Is there a gap in a four-state chain with the moves 01 ↔ 02, 10 ↔ 20, 11 ↔ 21 and 23 ↔ 32?

Each site of an infinite chain has the states |0⟩, |1⟩, |2⟩, |3⟩, and H = Σhᵢ, where hᵢ acts on 2 consecutive sites as P₁ + P₂ + P₃ + P₄ + P₅, with orthogonal projectors on
P₁: |01⟩ + |02⟩
P₂: 2|10⟩ − |20⟩
P₃: 3|11⟩ − |21⟩
P₄: 3|23⟩ − 2|32⟩
P₅: the span of |12⟩, |22⟩, |33⟩
Bound Δ, the infimum of the positive spectrum over all finite defects and domain walls between zero-energy states.

All bounds are rounded outwards (lower ones down, upper ones up). The percentage width comes from the printed bounds.

The moves conserve the counts N(1) + N(2) and N(3). Up to period 3, the repeating patterns on which no term acts are 0, 03, 13 and 003.

Upper bounds. H maps a finite defect in such patterns only to other shapes and positions of it, and any positive level among these is at least Δ. A search of hundreds of defects for low levels gave these examples:
- …000 1 000… and …000 2 000… form a closed class, which stays in place. On it 10H = [[13,1], [1,7]]. Here the lowest level is (10 − √10)/10 ≤ 0.6838.
- …000 113 000… and …000 213 000… form a closed class, which stays in place. On it 5H = [[7,1], [1,3]]. Here the lowest level is (5 − √5)/5 ≤ 0.5528.
- …3131 000…, …1313 2 000… and …3131 23 000… form a closed class, which stays in place. On it 65H = [[52,−26,0], [−26,33,−30], [0,−30,110]]. Here the lowest level is (65 − 7√65)/65 ≤ 0.131757.

On 3 sites, h₁+h₂ splits the strings on which it acts into connected classes. Those with the lowest nonzero levels are:
010 020: [[13,1], [1,7]]/10, characteristic polynomial 10x² − 20x + 9, eigenvalues (10 − √10)/10, (10 + √10)/10
011 021: [[7,1], [1,3]]/5, characteristic polynomial 5x² − 10x + 4, eigenvalues (5 − √5)/5, (5 + √5)/5
013 023 032: [[13,13,0], [13,31,−12], [0,−12,8]]/26, characteristic polynomial x(26x² − 52x + 17), eigenvalues 0, (26 − 3√26)/26, (26 + 3√26)/26
110 120 210 220: [[17,−4,−3,0], [−4,12,0,0], [−3,0,9,−4], [0,0,−4,12]]/10, characteristic polynomial (x − 1)(x − 2)(5x² − 10x + 4), eigenvalues (5 − √5)/5, 1, (5 + √5)/5, 2
111 121 211 221: [[18,−3,−3,0], [−3,11,0,0], [−3,0,10,−3], [0,0,−3,11]]/10, characteristic polynomial (x − 1)(x − 2)(10x² − 20x + 9), eigenvalues (10 − √10)/10, 1, (10 + √10)/10, 2
123 132: [[22,−6], [−6,4]]/13, characteristic polynomial 13x² − 26x + 4, eigenvalues (13 − 3√13)/13, (13 + 3√13)/13
223 232 322 (and 1 more with this spectrum): [[22,−6,0], [−6,13,−6], [0,−6,17]]/13, eigenvalues 7/13, 19/13, 2
230 310 320: [[45,0,−30], [0,52,−26], [−30,−26,33]]/65, characteristic polynomial x(65x² − 130x + 61), eigenvalues 0, (65 − 2√65)/65, (65 + 2√65)/65

A short certificate, checked exactly, is M = 0.49{h₁,h₂} + 0.42{h₂,h₃} + 0.09{h₃,h₄} + 0.4{h₁,h₃} + 0.6{h₂,h₄} + {h₁,h₄} + ΣᵢΣ_P aᵢ(P) Pᵢ ≥ 0, where h = ΣP:
projector | a₁, a₂, a₃, a₄ | 1 − Σa
P₁ | 0.5, 0.3, 0.05, 0.05 | 0.1
P₂, P₃ | 0.01, 0.4, 0.4, 0.09 | 0.1
P₄ | 0.05, 0.43, 0.35, 0.07 | 0.1
P₅ | 0.42, 0.37, 0.1, 0.01 | 0.1
The anticommutators have total weight 1 at each distance up to 3, as in H², and farther terms commute and have products ≥ 0. So the translates of M add up to at most H² − 0.1H, and Δ ≥ 0.1.

Lower bounds. Let εₘ be the least nonzero level of m consecutive terms with open ends. Terms more than 1 apart commute, so their products are ≥ 0, and ‖h‖ ≤ 1. Squaring the block and adding its translates, as Knabe did, then gives Δ ≥ (mεₘ − 1)/(m − 1), which no length below makes positive. Gosset and Mozgunov's weights j(m + 1 − j) on the terms give (28/27)(ε₆ − 3/28) at m = 6. More flexibly, a semidefinite program makes Σᵢⱼhᵢhⱼ/(m − |i − j|) − γΣhᵢ/m + Y⊗1 − 1⊗Y ≥ 0 on the block, where Y acts on the excited states of m − 1 terms, within each class of strings that they connect. Over all translates Y cancels and only distant products are missing, so H² ≥ γH and Δ ≥ γ.
m | largest matrix | εₘ ≥ | in the class of | Gosset–Mozgunov | unknowns in Y | γ | seconds
2 | 4 | 0.1679 | 123 | none | 7 | none | 0.03
3 | 8 | 0.1317 | 1230 | none | 75 | 0.131756 | 0.2
4 | 16 | 0.1317 | 11230 | none | – | not run | 0.09
5 | 32 | 0.1317 | 031230 | none | – | not run | 0.4
6 | 64 | 0.1317 | 0031230 | 0.0254 | – | not run | 1

What mattered at m = 3. Each version of that inequality is limited by a worst block state (uncertified), whose products at distance 0, 1, … add up to about the best γ, in units of its energy. With Y = 0 it has 46, 50, 4% of its energy on successive terms, whereas Y forces equal shares.
version | % of its energy in the leading parts of h | products by distance | γ
Y = 0 | P₄: 50, P₅: 46, P₂: 4 | 1.000, −1.302, ≈0 | none
no products beyond distance 1 | P₄: 50, P₅: 46, P₂: 4 | 1.000, −0.868 | 0.131756
full | P₄: 50, P₅: 46, P₂: 4 | 1.000, −0.868, ≈0 | 0.131756

So 0.131756 ≤ Δ ≤ 0.131757, a width of under 0.001% of the upper bound.